Temple and Schur bounds for Mn₂Ni₂ as a butterfly

Sites 1, 2 are Mn²⁺ (s = 5/2); sites 3, 4 are Ni²⁺ (s = 1). H = Σ J Sᵢ·Sⱼ over 5 bonds (model values, cm⁻¹):
J = 8 on 1–4, 2–3, 2–4
J = 6 on 1–3
J = 1 on 1–2
Bound E(S), the lowest energy of total spin S, and find the ground state's spin.

Bounds are rounded outwards (lower ones down, upper ones up), and the squared elements w and the terms of Schur's sum are rounded up. Errors and differences come from the printed numbers.

With S(…) summing spins, H is H₀ = S₁·S₂ + 8 S(1,2)·S(3,4) plus V = −2 S₁·S₃. If S(1,2) and S(3,4) have spins a and b, H₀ has Kambe's levels ε = −3.5 a(a+1) − 4 b(b+1) + 4 S(S+1) − 8.75. Also −2 S₁·S₃ ≥ −2×(5/2)×1 = −5.

By Weyl, a sector's nth level is at least its nth ε − 5; ρ is this bound for n = 2. Its first Kambe state has ⟨H⟩ = η ≥ E, where each bond of V adds J × projection factors × the dot product of the groups it joins. V's squared elements w to other states follow from 6j symbols, and only nonzero ones are listed. Temple gives E ≥ η − Σw/(ρ − η) if η < ρ. The Schur complement gives E ≥ L if L < ρ and Σ w/(ε − 5 − L) ≤ η − L.

S = 3, 9 multiplets: (a, b) = (5, 2) at ε = −89.75, (4, 2) at −54.75, (4, 1) at −38.75, (3, 2) at −26.75, …
  η = −89.75 − 2×(1/2)×(1/2)×(−12) = −83.75, and ρ = −59.75.
  To (4, 2) at −54.75: w = 2²×11/24 < 1.834
  To (4, 1) at −38.75: w = 2²×55/72 < 3.056
  Temple: E ≥ −83.75 − 4.89/24 ≥ −83.954.
  Schur: L = −83.903 works, as 1.834/24.153 + 3.056/40.153 ≤ 0.076 + 0.0762 = 0.1522 ≤ 0.153.

S = 2, 9 multiplets: (a, b) = (4, 2) at ε = −78.75, (3, 2) at −50.75, (3, 1) at −34.75, (2, 2) at −29.75, …
  η = −78.75 − 2×(1/2)×(1/2)×(−10) = −73.75, and ρ = −55.75.
  To (3, 2) at −50.75: w = 2²×5/7 < 2.858
  To (3, 1) at −34.75: w = 2²×10/7 < 5.715
  Temple: E ≥ −73.75 − 8.573/18 ≥ −74.227.
  Schur: L = −74.073 works, as 2.858/18.323 + 5.715/34.323 ≤ 0.156 + 0.1666 = 0.3226 ≤ 0.323.

Diagonalization certifies −83.877097 ≤ E(3) ≤ −83.877096. Errors from that upper end, relative to η − E ≈ −83.75 + 83.877096 = 0.127096, with Schur and Ritz keeping the lowest Kambe states exactly:
  Weyl: ≥ −94.75 (8555%)
  Temple: ≥ −83.954 (61%)
  1 state: ≥ −83.903 (20%), ≤ −83.75 (100%)
  2 states: ≥ −83.891 (11%), ≤ −83.806 (56%)
  3 states: ≥ −83.877117 (0.017%), ≤ −83.87655 (0.43%)
  5 states: ≥ −83.877108 (<0.01%), ≤ −83.87694 (0.12%)

For other spins Weyl gives E(1) ≥ −71.75 from (3, 2), E(4) ≥ −62.75 from (5, 2), E(0) ≥ −58.75 from (2, 2), and no less for the rest. So S = 3 is lowest, by between −74.073 + 83.877096 = 9.804096 and −73.75 + 83.877097 = 10.127097 cm⁻¹.